¹³⁹La in the g7/2–d5/2–d3/2–h11/2–s1/2 shell model with a Gaussian force

¹³⁹La is modelled as seven protons outside an inert ¹³²Sn core, in the finite basis of the orbits 0g7/2, 1d5/2, 1d3/2, 0h11/2 and 2s1/2 at ε = 0, 1, 2.4, 2.8 and 3 MeV. They interact only through the force v exp(−r₁₂²/(0.8 b)²), for oscillator orbitals of length b, with v = −32 MeV in spin singlets and −8 MeV in triplets. Bound the ground-state energy E, the lowest of 215,897 levels.

Bounds are rounded outwards (lower ones down, upper ones up). Gaps come from the printed numbers, and each set of other percentages is rounded to sum to 100%, counting any unlisted rest.

Some diagonal elements of the interaction V, in MeV:
g7/2–g7/2, J = 0, 2, 4, 6: −1.23, −0.50, −0.26, −0.16
g7/2–d5/2, J = 1…6: −0.21, −0.19, −0.11, −0.19, −0.10, −0.53
g7/2–d3/2, J = 2…5: −0.60, −0.15, −0.21, −0.12
d5/2–d5/2, J = 0, 2, 4: −1.12, −0.42, −0.24
d5/2–d3/2, J = 1…4: −0.17, −0.28, −0.08, −0.71
d3/2–d3/2, J = 0, 2: −0.80, −0.26
Between J = 0 pairs in g7/2, d5/2, d3/2, h11/2, s1/2, V ≈ [−1.23, −0.40, −0.38, −0.85, −0.19; −0.40, −1.12, −0.78, −0.54, −0.40; −0.38, −0.78, −0.80, −0.39, −0.33; −0.85, −0.54, −0.39, −1.29, −0.24; −0.19, −0.40, −0.33, −0.24, −1.03].

Average over all determinants of (g7/2)⁷. Pair counts times means of the unrounded V are 21·(−0.292) for g7/2–g7/2. With Σε = 0, this centroid gives E ≤ −6.13.

H is the sum over 21 pairs of V + (ε₁ + ε₂)/6, whose lowest eigenvalues are at least −2.488 (J = 0⁺), −1.182 (J = 2⁺), −0.790 (J = 0⁺) and −0.664 (J = 4⁺). So E ≥ 21·(−2.488) ≥ −52.25. By Sasaki's bound one pair state holds at most (7 − 1)/2 = 3 pairs, so filling the multiplets gives E ≥ 3·(−2.488) + 15·(−1.182) + 3·(−0.790) ≥ −27.57.

Minimizing ⟨H⟩ over two-body density matrices that obey necessary conditions gives a lower bound. Coupled to good angular momentum, the matrix has 160 entries. D, Q and G require ⟨O†O⟩ ≥ 0 for O = aa, a†a† and a†a, and T1 and T2 require ⟨O†O + OO†⟩ ≥ 0 for a†a†a† and a†a†a, in blocks labelled by the rank and parity of O. Where a row's optimum clearly violates a block not yet imposed, one is named.
conditions | blocks, largest size | E ≥ | gap | violated eigenvalue | time
D | 17, 9 | −52.23 | 1526% | G(1⁺): −1.6 | 50 ms
DQ | 34, 9 | −52.23 | 1526% | G(1⁺): −1.6 | 0.1 s
DG | 37, 14 | −7.77 | 34% | T2(3/2⁺): −0.050 | 0.2 s
DQG | 54, 14 | −7.77 | 34% | T2(3/2⁺): −0.050 | 0.2 s
+T1 | 81, 37 | −7.77 | 34% | T2(3/2⁺): −0.030 | 2 s
+T2 | 112, 118 | −7.63 | 29% | – | 20 s
From above, Hartree–Fock (0.3 s) gives −6.14 and diagonalization in the better parity sector (108,297 states, 14 s) gives −6.77. So −7.63 ≤ E ≤ −6.77 MeV, with the lower bound from the +T2 row, whose own certificate isn't printed. Gaps to that upper bound are shares of 2.98 MeV, the depth of V's lowest eigenvalue.

In the trial state, the DQG certificate's squares make up its gap of 1.00 MeV (G 92%, D 8%). Of its 20 G blocks, these matter most. Listed, from unrounded values, are the lowest eigenvalue at the DQ optimum, the MeV lost if the block is dropped, its squares' value in the trial state, and the main transitions in its leading square.
block | eigenvalue | loss | value | transitions
(1⁺) | −1.61 | 3.2 | 0.34 | 79% h11/2→h11/2, 7% d3/2→d5/2, 6% d5/2→d5/2
(3⁺) | −1.61 | 0.48 | 0.24 | 31% s1/2→d5/2, 19% g7/2→g7/2, 14% d3/2→d3/2
(2⁻) | −0.98 | 0.22 | 0.04 | 97% h11/2→g7/2
(5⁺) | −1.61 | 0.17 | 0.12 | 93% h11/2→h11/2, 7% d5/2→d5/2
(2⁺) | −1.53 | 0.16 | 0.08 | 39% d5/2→g7/2, 27% d3/2→g7/2, 10% d3/2→d5/2
(4⁺) | −1.53 | 0.042 | 0.06 | 38% s1/2→g7/2, 25% d3/2→d5/2, 24% d5/2→g7/2
(3⁻) | −0.98 | 0.030 | 0.01 | 66% h11/2→g7/2, 28% h11/2→d5/2, 5% d5/2→h11/2
(4⁻) | −0.98 | 0.027 | 0.01 | 40% h11/2→d3/2, 34% h11/2→g7/2, 19% d3/2→h11/2

The orbits' occupations (uncertified), and the number of pairs in the fullest J = 0 state, with I the total spin:
optimum | g7/2 | d5/2 | d3/2 | h11/2 | s1/2 | pairs | ⟨I²⟩
DQ | 2.58 | 1.74 | 0.85 | 1.48 | 0.34 | 21.00 | −561.7
DQG | 5.54 | 1.03 | 0.14 | 0.25 | 0.04 | 1.97 | 0.0
+T1 | 5.56 | 1.00 | 0.14 | 0.25 | 0.04 | 1.97 | 0.0
+T2 | 5.80 | 0.83 | 0.11 | 0.23 | 0.03 | 1.91 | 0.3
Hartree–Fock | 6.99 | 0.01 | 0.002 | 0 | <0.001 | 0.75 | 15.8
diagonalization | 6.16 | 0.58 | 0.08 | 0.16 | 0.02 | 1.18 | 15.8
The +T2 optimum is still no state, as an odd number of nucleons has ⟨I²⟩ ≥ 3/4.

With ⟨H⟩ ≤ −6.77 added, the last rung proves that the lowest state has, on average, 3.54 to 6.91 nucleons in g7/2, 0.00 to 2.87 in d5/2, 0.00 to 0.88 in d3/2, 0.00 to 1.16 in h11/2 and 0.00 to 0.52 in s1/2. So g7/2 holds at least 0.09 fewer than the 7 of simple filling.